Temple's inequality by Wick ordering in two dimensions

(a) A particle in two dimensions has H = −∇² + V with V = 2x⁴ + x²y² + y⁴/2 + y² (ħ²/2m = 1). E₀ is its lowest energy. Enclose E₀ from the mean and variance of H in a Gaussian.
(b) As in (a), with V = 2x⁴ + x²y² + y⁴/2 + 4x² + y².

Bounds are rounded outwards (lower ones down, upper ones up), and energy variances are rounded up. Gaps and percentages come from the rounded numbers as printed.

(a) The ground state is unchanged by every reversal of coordinates that keeps V; let E₁ be the next such level. With V₀ = 9x²/4 + 9y²/4,
  V − V₀ = 2(x² + y²/4 − 9/16)² + (3/8)(y² − 11/12)² − 91/96
V₀'s first such excited state is the one that grows as x² times its Gaussian, at 3/2 + 3/2 + 3 + 3 = 9, so E₁ ≥ 9 − 91/96 > 8 = ρ. If E₁ ≥ ρ, then (H − E₀)(H − ρ) ≥ 0, so a state of mean energy η < ρ and variance σ² gives Temple's bounds η − σ²/(ρ − η) ≤ E₀ ≤ η.

If a Gaussian φ² gives x the variance α, the Wick powers :x²: = x² − α, :x³: = x³ − 3αx and :x⁴: = x⁴ − 6αx² + 3α² are orthogonal, with ⟨(:xⁿ:)²⟩ = n!αⁿ. Mixed powers are their products. In them, the constant term of Hφ/φ is η and the rest gives σ².

Take φ = e^(−x² − y²), with variances (1/4, 1/4). Then
  Hφ/φ = 2x⁴ + x²y² + y⁴/2 − 4x² − 3y² + 4
    = 2:x⁴: + :x²y²: + (1/2):y⁴: − (3/4):x²: − 2:y²: + 89/32
  σ² = 2²(3/32) + (1/64) + (1/2)²(3/32) + (3/4)²(1/8) + 2²(1/8) ≤ 0.985
with 51% of that from :y²:. So η = 89/32 and E₀ ≥ 89/32 − 0.985/(8 − 89/32) > 2.592.

Take φ = e^(−x² − 3y²/4), with variances (1/4, 1/3). Then
  Hφ/φ = 2x⁴ + x²y² + y⁴/2 − 4x² − 5y²/4 + 7/2
    = 2:x⁴: + :x²y²: + (1/2):y⁴: − (2/3):x²: + 65/24
  σ² = 2²(3/32) + (1/36) + (1/2)²(8/27) + (2/3)²(1/8) ≤ 0.533
with 70% of that from :x⁴:. So η = 65/24 and E₀ ≥ 65/24 − 0.533/(8 − 65/24) > 2.607.

So 2.607 ≤ E₀ ≤ 2.709, a gap of 3.8% of the zero-point energy. Numerically (uncertified) E₀ ≈ 2.6733. On the same scale the lower bounds 2.592 and 2.607 miss it by 3.0% and 2.5%, and the upper bounds 2.782 and 2.709 by 4.1% and 1.3%.

(b) With V₀ = 25x²/4 + 9y²/4,
  V − V₀ = 2(x² + y²/4 − 9/16)² + (3/8)(y² − 11/12)² − 91/96
V₀'s first such excited state is the one that grows as y² times its Gaussian, at 5/2 + 3/2 + 3 + 3 = 10, so E₁ ≥ 10 − 91/96 > 9 = ρ.

Take φ = e^(−3x²/2 − y²), with variances (1/6, 1/4). Then
  Hφ/φ = 2x⁴ + x²y² + y⁴/2 − 5x² − 3y² + 5
    = 2:x⁴: + :x²y²: + (1/2):y⁴: − (11/4):x²: − (25/12):y²: + 119/32
  σ² = 2²(1/54) + (1/144) + (1/2)²(3/32) + (11/4)²(1/18) + (25/12)²(1/8) ≤ 1.07
with 51% of that from :y²:. So η = 119/32 and E₀ ≥ 119/32 − 1.07/(9 − 119/32) > 3.516.

Take φ = e^(−5x²/4 − 3y²/4), with variances (1/5, 1/3). Then
  Hφ/φ = 2x⁴ + x²y² + y⁴/2 − 9x²/4 − 5y²/4 + 4
    = 2:x⁴: + :x²y²: + (1/2):y⁴: + (29/60):x²: − (1/20):y²: + 541/150
  σ² = 2²(24/625) + (4/225) + (1/2)²(8/27) + (29/60)²(2/25) + (1/20)²(2/9) ≤ 0.265
with 58% of that from :x⁴:. So η = 541/150 and E₀ ≥ 541/150 − 0.265/(9 − 541/150) > 3.557.

So 3.557 ≤ E₀ ≤ 3.607, a gap of 1.4% of the zero-point energy. Numerically (uncertified) E₀ ≈ 3.5935. On the same scale the lower bounds 3.516 and 3.557 miss it by 2.2% and 1.0%, and the upper bounds 3.719 and 3.607 by 3.5% and 0.38%.